Ground-state phase diagram of the 3-state Potts model on the body-centred tetragonal lattice

The infinite body-centred tetragonal lattice consists of the integer points (x, y, z) with all three coordinates even or all odd, with metric R² = x² + y² + 3z². Each site has one of 3 colours s, and H = Σ J δ(sᵢ, sⱼ), counting each pair once, with couplings labelled by symmetry class.

class | R² | example | pairs per site
1 | 4 | (0,0,0) to (2,0,0) | 2
2 | 5 | (0,0,0) to (1,1,1) | 4
3 | 8 | (0,0,0) to (2,2,0) | 2

Bound the ground-state energy per site, E₀, for all real J₁, J₂ and J₃.

With spatial averages P = ⟨δ(sᵢ, sⱼ)⟩, the energy per site is E = 2J₁P₁ + 4J₂P₂ + 2J₃P₃. An inequality that holds in every state of a small cluster can be averaged over all the cluster's symmetry images. That makes it a linear constraint on these moments in any configuration, periodic or not. Below, a, b, c, … are the values on a cluster's sites, in order, and brackets give the classes of their pairs.

On the right triangle a (0,0,0), b (2,0,0), c (0,2,0) [ab, ac in class 1; bc in 3], weights −1, 1, 1 give ⟨Σ N²⟩ = 3 − 4P₁ + 2P₃ ≥ 1, or L₁ = 1 − 2P₁ + P₃ ≥ 0. Here N is the total weight of the sites of one colour, and 3 integers with a given sum have the least Σ N² when as equal as possible.
On the triangle a (0,0,0), b (2,2,0), c (1,1,1) [ac, bc in 2; ab in 3], weights 1, 1, −1 give ⟨Σ N²⟩ = 3 − 4P₂ + 2P₃ ≥ 1, or L₂ = 1 − 2P₂ + P₃ ≥ 0.
On (0,0,0), (2,0,0), (1,1,1) [ab in 1; ac, bc in 2], weights 1, 1, −1 give ⟨Σ N²⟩ = 3 + 2P₁ − 4P₂ ≥ 1, or L₃ = 1 + P₁ − 2P₂ ≥ 0.
On the tetrahedron a (0,0,0), b (2,0,0), c (1,−1,1), d (1,1,1) [ab, cd in 1; ac, ad, bc, bd in 2], unit weights give ⟨Σ N²⟩ = 4 + 4P₁ + 8P₂ ≥ 4+1+1, or L₄ = −1 + 2P₁ + 4P₂ ≥ 0.
On the square a (0,0,0), b (2,0,0), c (0,2,0), d (2,2,0) [ab, ac, bd, cd in 1; ad, bc in 3], unit weights give ⟨Σ N²⟩ = 4 + 8P₁ + 4P₃ ≥ 4+1+1, or L₅ = −1 + 4P₁ + 2P₃ ≥ 0.
On a (0,0,0), b (2,0,0), c (0,2,0), d (2,2,0), e (1,1,1) [ab, ac, bd, cd in 1; ae, be, ce, de in 2; ad, bc in 3], unit weights give ⟨Σ N²⟩ = 5 + 8P₁ + 8P₂ + 4P₃ ≥ 4+4+1, or L₆ = −1 + 2P₁ + 2P₂ + P₃ ≥ 0.
On the sites of L₆, weights 1, 1, 1, 1, −2 give ⟨Σ N²⟩ = 8 + 8P₁ − 16P₂ + 4P₃ ≥ 1+1, or L₇ = 3 + 4P₁ − 8P₂ + 2P₃ ≥ 0.

These, with the obvious P₁ ≥ 0, P₂ ≥ 0, P₃ ≥ 0 and 1 − P₃ ≥ 0, enclose a polytope with 12 vertices. As E is linear, its least value at a vertex bounds E₀ from below.

vertex | k with Lₖ = 0 | P₁ | P₂ | P₃ | E
I | 1, 2, 3 | 1 | 1 | 1 | 2J₁ + 4J₂ + 2J₃
II | 1 | 1 | 0 | 1 | 2J₁ + 2J₃
III | 1, 2 | 1/2 | 1/2 | 0 | J₁ + 2J₂
IV | 3 | 0 | 1/2 | 1 | 2J₂ + 2J₃
V | 1, 4, 6 | 1/2 | 0 | 0 | J₁
VI | 3, 5, 7 | 0 | 1/2 | 1/2 | 2J₂ + J₃
VII | 4, 5, 6 | 0 | 1/4 | 1/2 | J₂ + J₃
VIII | 2, 3, 7 | 1/2 | 3/4 | 1/2 | J₁ + 3J₂ + J₃
IX | 4 | 1/2 | 0 | 1 | J₁ + 2J₃
X | 4 | 0 | 1/4 | 1 | J₂ + 2J₃
XI | 5, 6 | 1/4 | 1/4 | 0 | (J₁ + 2J₂)/2
XII | 2, 5, 7 | 1/4 | 1/2 | 0 | (J₁ + 4J₂)/2

Periodic structures realize these:
I: colour 1 everywhere.
II: colour 1 where x ≡ 0 mod 2; otherwise colour 2 (2-site cell).
III: colour 1 where x − z ≡ 0 mod 4; otherwise colour 2 (2-site cell).
IV: colour 1 where x − y ≡ 0 mod 4; otherwise colour 2 (2-site cell).
V: colour 1 where y ≡ 0 mod 3; colour 2 for 1; otherwise colour 3 (3-site cell).
VI: colour 1 where x − y ≡ 0 mod 3; colour 2 for 2; otherwise colour 3 (3-site cell).
VII: colour 1 where x + y + z ≡ 0 mod 3; colour 2 for 1; otherwise colour 3 (3-site cell).
VIII: colour 1 where x − y ≡ 0, 2 mod 8; otherwise colour 2 (4-site cell).
IX: colour 1 where x + y + z ≡ 0 mod 4; colour 2 for 2; otherwise colour 3 (4-site cell).
X: colour 1 where x + y + z ≡ 0 mod 4; colour 2 for 3; otherwise colour 3 (4-site cell).
XI: colour 1 where 3x − y ≡ 0, 2 mod 12; colour 2 for 4, 6; otherwise colour 3 (6-site cell).
XII: colour 1 where 5x − y ≡ 0, 2, 6, 20 mod 24; colour 2 for 12, 16, 18, 22; otherwise colour 3 (12-site cell).

As all 12 are realized, the bound is always exact. A realized vertex is a ground state wherever no adjacent vertex (in brackets) is lower, for example:
VI: J₃ ≥ 0 (IV), J₂ ≤ 0 (VII), J₁ + J₂ ≥ 0 (VIII), J₁ ≥ 2J₃ (XII).
VII: J₁ ≥ J₂ + J₃ (V), J₂ ≥ 0 (VI), J₃ ≥ 0 (X), J₁ ≥ 2J₃ (XI).
VIII: J₁ + J₂ + J₃ ≥ 0 (I), J₁ + J₂ ≤ 0 (VI), J₁ + 2J₂ + 2J₃ ≤ 0 (XII).
IX: J₁ ≥ 0 (II), J₃ ≤ 0 (V), J₂ ≥ J₁ (X).
X: J₂ ≥ 0 (IV), J₃ ≤ 0 (VII), J₁ ≥ J₂ (IX).
XI: J₁ ≥ 2J₂ (V), 2J₃ ≥ J₁ (VII), J₂ ≥ 0 (XII).
XII: J₁ ≥ 0 (III), 2J₃ ≥ J₁ (VI), J₁ + 2J₂ + 2J₃ ≥ 0 (VIII), J₂ ≤ 0 (XI).

The last table starts from the box in which each moment has its own range, and admits the Lₖ by cluster size. It counts the region's vertices and those that a structure realizes. The searches whose results were kept took 0.5 s.

inequalities | vertices | realized | relative volume
none | 8 | 2 | 2.43
up to 3 sites | 8 | 5 | 1.22
up to 4 sites | 12 | 10 | 1.01
up to 5 sites | 12 | 12 | 1.00